Local energies for the Bose–Hubbard model on a graph of six sites and nine bonds

The bonds ⟨ij⟩ are 1–2, 1–3, 2–3, 2–4, 2–5, 2–6, 3–4, 3–5, 3–6. N bosons have H = −Σ t(bᵢ†bⱼ + bⱼ†bᵢ) + Σ U nᵢ(nᵢ − 1)/2. Enclose the lowest eigenvalue E₀ for
  (a) N = 2; t = 3; U = 4
  (b) N = 2; t = 1; U = 20
  (c) N = 2; t = 2 on 2–3 and 1 elsewhere; U = 20

Bounds are rounded outwards (lower ones down, upper ones up). Percentages come from the rounded numbers as printed.

(a) Use the symmetric wavefunction ψ of the N positions, labelled by the sites' occupations. A hop from a site with n bosons then carries a factor n. No off-diagonal element is positive, so by Perron–Frobenius some ground state is nonnegative and has every symmetry. Up to the site permutations (1 4 5 6), (1 4) and (2 3), the amplitudes (with their weights) are ψ₁ on 200000 (4), ψ₂ on 110000 (16), ψ₃ on 100100 (12), ψ₄ on 020000 (2), ψ₅ on 011000 (2). The weight w counts the configurations that share an amplitude, times N!/Π nᵢ!. H is symmetric for the squared norm Σ wψ², and ⟨H⟩ = Σ wψ(Hψ)/Σ wψ². On the amplitudes, H acts as
  (Hψ)₁ = 4ψ₁ − 12ψ₂
  (Hψ)₂ = −3ψ₁ − 3ψ₂ − 9ψ₃ − 3ψ₄ − 3ψ₅
  (Hψ)₃ = −12ψ₂
  (Hψ)₄ = −24ψ₂ + 4ψ₄ − 6ψ₅
  (Hψ)₅ = −24ψ₂ − 6ψ₄
The row sums are −8, −21, −12, −26, −30, so E₀ ≥ −30 (Gershgorin).

For any positive ψ, the lowest level is a weighted average of the entry-by-entry ratios Hψ/ψ, as the overlap of ψ with that nonnegative ground state shows. So the least ratio is a lower bound (Barta), while ⟨H⟩ is an upper bound. ψ = (2, 3, 2, 5, 5) gives Hψ = (−28, −63, −36, −82, −102), with ratios −14, −21, −18, −16.4, −20.4. The least gives E₀ ≥ −21, and ⟨H⟩ = (−224 − 3024 − 864 − 820 − 1020)/(16 + 144 + 48 + 50 + 50) = −1488/77 ≤ −19.3246.

ψ = (6, 11, 7, 16, 19) gives Hψ = (−108, −219, −132, −314, −360), with ratios of about −18, −19.91, −18.86, −19.625, −18.95. The least gives E₀ ≥ −219/11 ≥ −19.9091, and ⟨H⟩ = (−2592 − 38544 − 11088 − 10048 − 13680)/(144 + 1936 + 588 + 512 + 722) ≤ −19.4648.

ψ = (24, 47, 29, 69, 79) gives Hψ = (−468, −918, −564, −1326, −1542), with ratios of about −19.5, −19.53, −19.45, −19.22, −19.52. The least gives E₀ ≥ −918/47 ≥ −19.5320, and ⟨H⟩ = (−44928 − 690336 − 196272 − 182988 − 243636)/(2304 + 35344 + 10092 + 9522 + 12482) ≤ −19.4735.

Hence −19.5320 ≤ E₀ ≤ −19.4735, a gap of 0.30% of the trial energy's depth below the best unsymmetrized configuration (at 0). Numerically (uncertified) E₀ ≈ −19.4739, so the lower bound has over 99% of the slack.

(b) Now
  (Hψ)₁ = 20ψ₁ − 4ψ₂
  (Hψ)₂ = −ψ₁ − ψ₂ − 3ψ₃ − ψ₄ − ψ₅
  (Hψ)₃ = −4ψ₂
  (Hψ)₄ = −8ψ₂ + 20ψ₄ − 2ψ₅
  (Hψ)₅ = −8ψ₂ − 2ψ₄
The row sums are 16, −7, −4, 10, −10, so E₀ ≥ −10.

ψ = (1, 3, 2, 2, 5) gives Hψ = (8, −17, −12, 6, −28), with ratios of about 8, −5.67, −6, 3, −5.6. The least gives E₀ ≥ −6, and ⟨H⟩ = (32 − 816 − 288 + 24 − 280)/(4 + 144 + 48 + 8 + 50) = −664/127 ≤ −5.2283.

ψ = (2, 11, 8, 5, 18) gives Hψ = (−4, −60, −44, −24, −98), with ratios of about −2, −5.45, −5.5, −4.8, −5.44. The least gives E₀ ≥ −11/2 = −5.5, and ⟨H⟩ = (−32 − 10560 − 4224 − 240 − 3528)/(16 + 1936 + 768 + 50 + 648) = −9292/1709 ≤ −5.4370.

ψ = (8, 49, 36, 22, 80) gives Hψ = (−36, −267, −196, −112, −436), with ratios of about −4.5, −5.45, −5.44, −5.09, −5.45. The least gives E₀ ≥ −5.45, and ⟨H⟩ = (−1152 − 209328 − 84672 − 4928 − 69760)/(256 + 38416 + 15552 + 968 + 12800) ≤ −5.4394.

Hence −5.45 ≤ E₀ ≤ −5.4394, a gap of 0.19% of the trial energy's depth below the best unsymmetrized configuration (at 0). Numerically E₀ ≈ −5.4397, so the lower bound has 97% of the slack.

(c) Now
  (Hψ)₁ = 20ψ₁ − 4ψ₂
  (Hψ)₂ = −ψ₁ − 2ψ₂ − 3ψ₃ − ψ₄ − ψ₅
  (Hψ)₃ = −4ψ₂
  (Hψ)₄ = −8ψ₂ + 20ψ₄ − 4ψ₅
  (Hψ)₅ = −8ψ₂ − 4ψ₄
The row sums are 16, −8, −4, 8, −12, so E₀ ≥ −12.

ψ = (1, 3, 2, 2, 5) gives Hψ = (8, −20, −12, −4, −32), with ratios of about 8, −6.67, −6, −2, −6.4. The least gives E₀ ≥ −20/3 ≥ −6.6667, and ⟨H⟩ = (32 − 960 − 288 − 16 − 320)/(4 + 144 + 48 + 8 + 50) = −776/127 ≤ −6.1102.

ψ = (2, 12, 8, 7, 20) gives Hψ = (−8, −77, −48, −36, −124), with ratios of about −4, −6.42, −6, −5.14, −6.2. The least gives E₀ ≥ −77/12 ≥ −6.4167, and ⟨H⟩ = (−64 − 14784 − 4608 − 504 − 4960)/(16 + 2304 + 768 + 98 + 800) ≤ −6.2518.

ψ = (6, 36, 23, 20, 59) gives Hψ = (−24, −226, −144, −124, −368), with ratios of about −4, −6.28, −6.26, −6.2, −6.24. The least gives E₀ ≥ −113/18 ≥ −6.2778, and ⟨H⟩ = (−576 − 130176 − 39744 − 4960 − 43424)/(144 + 20736 + 6348 + 800 + 6962) ≤ −6.2555.

Hence −6.2778 ≤ E₀ ≤ −6.2555, a gap of 0.36% of the trial energy's depth below the best unsymmetrized configuration (at 0). Numerically E₀ ≈ −6.2563, so the lower bound has 96% of the slack.